The best shape of cluster for the ionic Hubbard model on the CdSO₄ net at n = 1/4

Spin-½ electrons move on an infinite three-dimensional lattice with sites A, B, C and D in each cell. Each cell's bonds, with the far end's cell offset in brackets, are of two types:
  α: A–B, C–D, B–A(0,0,1), D–C(0,0,1)
  β: A–C, D–B(1,0,0), D–B(0,1,0), C–A(1,1,0)
Each site has four bonds.

  H = −Σ_bonds t T_ij + Σ_sites [U d_i + ε n_i],

with T_ij = Σ_σ (c†_iσ c_jσ + h.c.), n_i = n_i↑ + n_i↓ and d_i = n_i↑ n_i↓. Here t = 1 and U = 3; ε = 2 on A and D; ε = −2 on B and C. There are n = 1/4 electrons per site, or 1 per cell, and e is the ground-state energy per site.

Which of these clusters of five sites gives the highest lower bound on e? Sites are named by position, so B100 is site B of cell (1,0,0).
  (a) A001 C001 D110 A111 C111
  (b) A001 C001 B110 A111 B111
  (c) A000 C000 D000 B010 B100
  (d) A000 C000 D000 A001 C001
  (e) A000 C000 D000 A010 B010
  (f) A000 B000 C000 D000 A001
  (g) B000 D000 A001 C001 D001
  (h) C000 D000 C001 B010 B100
  (i) D000 A001 C001 D001 A111

Bounds are rounded outwards (lower ones down, upper ones up), and a tiny safety margin can shift even round values. Gaps come from the printed numbers.

Averaging a ground state over the lattice's symmetries keeps its energy and gives equivalent terms equal means. The equivalent sites are A ~ D and B ~ C. So if a cluster operator h has the same total coefficient, for each type of term, as one cell of H − μ Σ n_i, then 4e − μ = ⟨h⟩, which is at least the lowest level λ of h over all sectors of particle number and Sᶻ. Each bound has its own best μ, and a cluster's means refer to a mixture of the lowest states of h with the right density. A cell has four α bonds and four β bonds, so with the sites numbered as listed, equal weights are:
cluster | bonds | shape | weight of a bond (α, β) | of a site (A, B)
(a) | α 35, β 12 24 45 | path | 4, 4/3 | 2/3, 1
(b) | α 34 45, β 12 24 | tree | 2, 2 | 1, 2/3
(c) | α 23, β 12 34 35 | tree | 4, 4/3 | 1, 2/3
(d) | α 23 35, β 12 45 | path | 2, 2 | 2/3, 1
(e) | α 23 45, β 12 35 | path | 2, 2 | 2/3, 1
(f) | α 12 25 34, β 13 | path | 4/3, 4 | 2/3, 1
(g) | α 13 24 45, β 34 | tree | 4/3, 4 | 2/3, 1
(h) | α 12 23, β 24 25 | star | 2, 2 | 2, 1/2
(i) | α 13 34, β 23 35 | star | 2, 2 | 1/2, 2

Upper bounds come from trial states. Uncorrelated sites, filled at random so as to minimize just the on-site terms, have energy −0.5. A Hartree–Fock state in a doubled cell (local spins up to 0.12, hardly any net spin) gives e ≤ −0.8339. Separate rods holding 11/16 of the bonds, in matrix-product states of bond dimension 50, give e ≤ −0.7589. A gap is the distance from a lower bound to −0.8339, relative to the energy −0.5 + 0.8339 = 0.3339 gained over the uncorrelated sites.

Each bound is at its best μ. N lists the particle numbers in one optimal mixture, with uncertified probabilities.
cluster | equal weights | optimized weights | gap | N | seconds
(a) | −1.3482 | −1.1053 | 81% | 1 (0.86), 2 (0.14) | 0.1
(b) | −1.2011 | −1.0885 | 76% | 1 (0.64), 2 (0.36) | 0.1
(c) | −1.4241 | −1.0893 | 76% | 1 (0.64), 2 (0.36) | <0.1
(d) | −1.1547 | −1.1038 | 81% | 1 (0.87), 2 (0.13) | <0.1
(e) | −1.1547 | −1.1027 | 81% | 1 (0.86), 2 (0.14) | 0.1
(f) | −1.4052 | −1.1031 | 81% | 1 (0.86), 2 (0.14) | 0.1
(g) | −1.4507 | −1.1026 | 80% | 1 (0.86), 2 (0.14) | <0.1
(h) | −1.0821 | −1.0821 | 74% | 1 (0.43), 2 (0.57) | <0.1
(i) | −1.1181 | −1.1181 | 85% | 0 (0.09), 1 (0.91) | <0.1

Cluster (h) is best either way. Reweighting helps (g) most, by 0.3481.

The weights of (i), at μ = −4.47, round to
  h = −4(T_13 + T_34)/2 − 4(T_23 + T_35)/2 + 3(d_1 + d_4)/2 + 3(d_2 + d_5)/2 + 6 d_3 + 6.47(n_1 + n_4)/2 + 6.47(n_2 + n_5)/2 + 4.94 n_3.
With 0, 1, 2, … electrons the lowest levels are about 0.000, −0.002, 0.75, 4.18, 7.59, 11.20, 15.80, 20.42, 25.05, 34.86, 47.76. The proved minimum gives e ≥ [−0.0024 − 4.47]/4 = −1.1181.

The weights of (b), at μ = −4.02, round to
  h = −4(T_34 + T_45)/2 − 0.95 T_12 − 3.05 T_24 + 0.49 d_1 + 5.51 d_4 + 2.73 d_2 + 3.27(d_3 + d_5)/2 + 1.33 n_1 + 10.71 n_4 + 2.12 n_2 + 1.92(n_3 + n_5)/2.
The levels are about 0.00, −0.335, −0.333, 0.64, 1.80, 3.62, 6.07, 9.21, 13.42, 26.66, 44.16. The proved minimum gives e ≥ [−0.3346 − 4.02]/4 ≥ −1.0887. A separate certificate, not shown, has less rounded coefficients, and its own minimum over all particle numbers gives −1.0885.

For (h), at μ = −4.08, h is the sum over rows of the coefficient times the average of the operators.
operators | equal share | mean at equal shares (uncertified) | optimized coefficient, rounded
d_i on B and C, total 6:
  d_1, d_3 | 1/2 | 0.01 | 3
  d_4, d_5 | 1/2 | 0.01 | 3
n_i on B and C, total 4.16:
  n_1, n_3 | 1/2 | 0.36 | 2.08
  n_4, n_5 | 1/2 | 0.36 | 2.08
The terms that leave no choice add −4(T_12 + T_23)/2 − 4(T_24 + T_25)/2 + 6 d_2 + 12.16 n_2.
The levels are about 0.00, −0.249, −0.248, 1.00, 2.21, 3.98, 6.48, 8.99, 11.49, 25.52, 44.64. The proved minimum gives e ≥ [−0.2494 − 4.08]/4 ≥ −1.0824. A separate certificate with less rounded coefficients gives −1.0821.

The gap 0.2482 of (h) splits among the terms of H by the difference of their uncertified means:
term | coefficient per site | mean in the bound | in the best trial state | part of the gap
T_ij on α bonds | −1 | 0.445 | 0.306 | 0.139
T_ij on β bonds | −1 | 0.445 | 0.288 | 0.157
d_i on A and D | 1.5 | 0.0033 | 0.0027 | −0.001
d_i on B and C | 1.5 | 0.013 | 0.023 | 0.015
n_i on A and D | 1 | 0.142 | 0.111 | −0.031
n_i on B and C | −1 | 0.358 | 0.389 | −0.031

Two shapes can share H, each adding its own λ. Pairing (h) with (a), (b), (c), (d), (e), (f), (g) or (i) gains nothing at this precision.

Result: −1.0821 ≤ e ≤ −0.8339, a gap of 74%. The lower bound comes from the separate certificate for cluster (h).

With U tripled, the optimized bounds become (a) −1.0998, (b) −1.0659, (c) −1.0685, (d) −1.0963, (e) −1.0929, (f) −1.0942, (g) −1.0927, (h) −1.0526 and (i) −1.1181, so the lead is unchanged.